Delsarte–Yudin and Cohn–Woo three-point bounds for 30 axes on ℝP⁵ with the logarithmic repulsion −ln r

N = 30 undirected axes in ℝ⁶ act as classical particles. Two at an angle θ have the distance r = sin θ. The energy E sums −ln r over all 435 pairs, and E₀ is its minimum.

Bounds are rounded outwards (lower ones down, upper ones up). The percentages that pairs and triples leave or close come from the printed bounds.

With t = cos²θ, a pair has f(t) = −½ ln(1 − t). The zonal polynomials of ℝP⁵ are P₁ = (6t − 1)/5, P₂ = (80t² − 48t + 3)/35, P₃ = (112t³ − 120t² + 30t − 1)/21, P₄ = (2304t⁴ − 3584t³ + 1680t² − 240t + 5)/165, … By the addition theorem, each structure factor S_k = 1 + (1/15) Σ_pairs P_k(t) is a sum of squares. For h = Σ c_k P_k,
E = 450 c₀ − 15 h(1) + Σ_pairs (f − h) + 15 Σ_(k≥1) c_k S_k,
so E₀ ≥ 450 c₀ − 15 h(1) if h ≤ f and c₁, c₂, … ≥ 0.

Where should h touch f? The uniform moments are ⟨t^j⟩ = 1/6, 1/16, 1/32, … If S₁ to S_m vanished, a particle's 29 partners would have Σ t^j = 30⟨t^j⟩ − 1 = 4, 7/8, −1/16, … up to j = m. Rule m, the Gauss or Radau quadrature for these sums, puts w partners at each root t of a polynomial. As f's derivatives are nonnegative, its Hermite interpolant there is an h ≤ f. Each has c_k ≥ 0, and proves E₀ ≥ 15 Σ w f. The last column is the rule's own 1 + Σ w P_(m+1)(t), which no real configuration can make negative. All entries are calculated from the unrounded t and w.
m | polynomial | t (w) | f(t) | lower bound | S_(m+1)
1 | 29t − 4 | 4/29 (29) | 0.07421 | 32.28 | −0.74
2 | t(32t − 7) | 0 (10.71), 7/32 (18.29) | 0, 0.1234 | 33.8550 | 1.4
At m = 3, 120t² + 68t − 13 has a root outside (0, 1). Rule 2 has S₄ = 1.4, S₅ = 0.34, S₆ = 1.5, S₇ = 0.85, S₈ = 0.93, and nothing negative up to k = 14, so by duality those degrees add nothing.

For an explicit h of degree 2, round the nodes to 0, 0.2, 0.2 (doubled where h is tangent). Calculated unrounded and shown to 6 decimals, f's divided differences are
order 0: 0, 0.111572, 0.111572
order 1: 0.557859, 0.625
order 2: 0.335706
h = 0.557859t + 0.335706t(t − 0.2)
= 0.490718t + 0.335706t²
= 0.102768 + 0.576784 P₁ + 0.146871 P₂.
Here f − h = t(t − 0.2)² f⁽³⁾(ξ)/6 ≥ 0, h(1) = 0.826423 and E₀ ≥ 33.849.

Could real particles follow rule 2? Call its shells A, B. The polynomials ℓ_a = Σ ℓ_ak P_k that are 1 on shell a and 0 on the others are 0.2381 − 3.8095 P₁, 0.7619 + 3.8095 P₁. Sums of their products would be uniform averages, so a pair in shell c, at t, would carry 30 Σ ℓ_ak ℓ_bk P_k(t)/n_k − ℓ_a(1)δ_bc − ℓ_b(1)δ_ac triangles with the other sides a and b, where n_k = 1, 20 counts harmonics. The table uses the unrounded t and ℓ.
ab on c | Gram determinant (best signs) | count
AA on A | 1 | 4.49
AB on A | 0.781 | 5.224
BB on A | 0.563 | 13.061
AA on B | 0.781 | 3.061
AB on B | 0.563 | 7.653
BB on B | 0.548 | 9.633
The counts aren't all integers.

For three distinct particles x, y, z let u = x·y, v = x·z, p = y·z − uv and q = (1 − u²)(1 − v²). The zonal polynomials of the azimuths about x become Q₀ = 1, Q₁ = p, Q₂ = (5p² − q)/4, Q₃ = (7p³ − 3pq)/4, Q₄ = (21p⁴ − 14p²q + q²)/8, Q₅ = (33p⁵ − 30p³q + 5pq²)/8, … Averaged over triples, for i, j of the parity of k, M_k[i, j] = 28⟨u^i v^j Q_k⟩ + ⟨u^(i+j) (1 − u²)^k⟩ is positive semidefinite, by the same addition theorem, and the Gram determinant requires q ≥ p². A semidefinite program adds this up to total degree D, and interval arithmetic verifies its bound.
D | moments | nearest shells t (w) with w > 0.06, uncertified | lower bound | seconds
8 | 14 | 0 (10.7), 0.22 (18.3) | no gain | 0.09
12 | 33 | 0 (10.7), 0.22 (18.3) | no gain | 0.1
16 | 63 | 0 (10.7), 0.22 (18.3) | no gain | 0.5
20 | 107 | 0.0003 (10.6), 0.2 (12.4), 0.25 (6) | 33.8634 | 4.4
24 | 168 | 0.002 (10.8), 0.22 (18.2) | 33.8636 | 40

The best of 1000 numerical descents has, numerically, 2 kinds of site (18 + 12). Its pairs lie at t = 0 (×36), 0.00030 (×72), 1/36 (×36), 0.04994 (×18), 1/9 (×18), 0.15005 (×72), 0.19976 (×9), 0.24116 (×72), 1/4 (×30), 0.25854 (×72), where f = 0, 0.0001513, 0.01409, 0.02561, 0.05889, 0.08129, 0.1114, 0.1380, 0.1438, 0.1496 (at the unrounded t). Its verified energy gives 33.8636 ≤ E₀ ≤ 33.9132. Random positions average 47.77, so the correlation energy (the amount that the upper bound saves) is 13.86. Pairs alone leave 0.42% of the correlation energy. Triples close 0% of that at D = 8, 0% at D = 12, 0% at D = 16, 14.4% at D = 20 and 14.8% at D = 24, leaving 0.36%.

At D = 20 the gain over pairs (uncertified) falls to 78% without M₁, 39% without M₂ and 56% without M₃. It stays above 95% without any one of q ≥ p², M₀, M₄ and M₅. These tests don't cover the other constraints. At D = 24, S₁ to S₄ are 0, 0, 1.4, 1.4 in the relaxed optimum (where 0 means under 10⁻⁴) and 0, 0.0038, 1.4, 1.2 in the trial. No pair's slack can exceed the gap, so interval bounds on it show that a ground state has every r ≥ 0.35.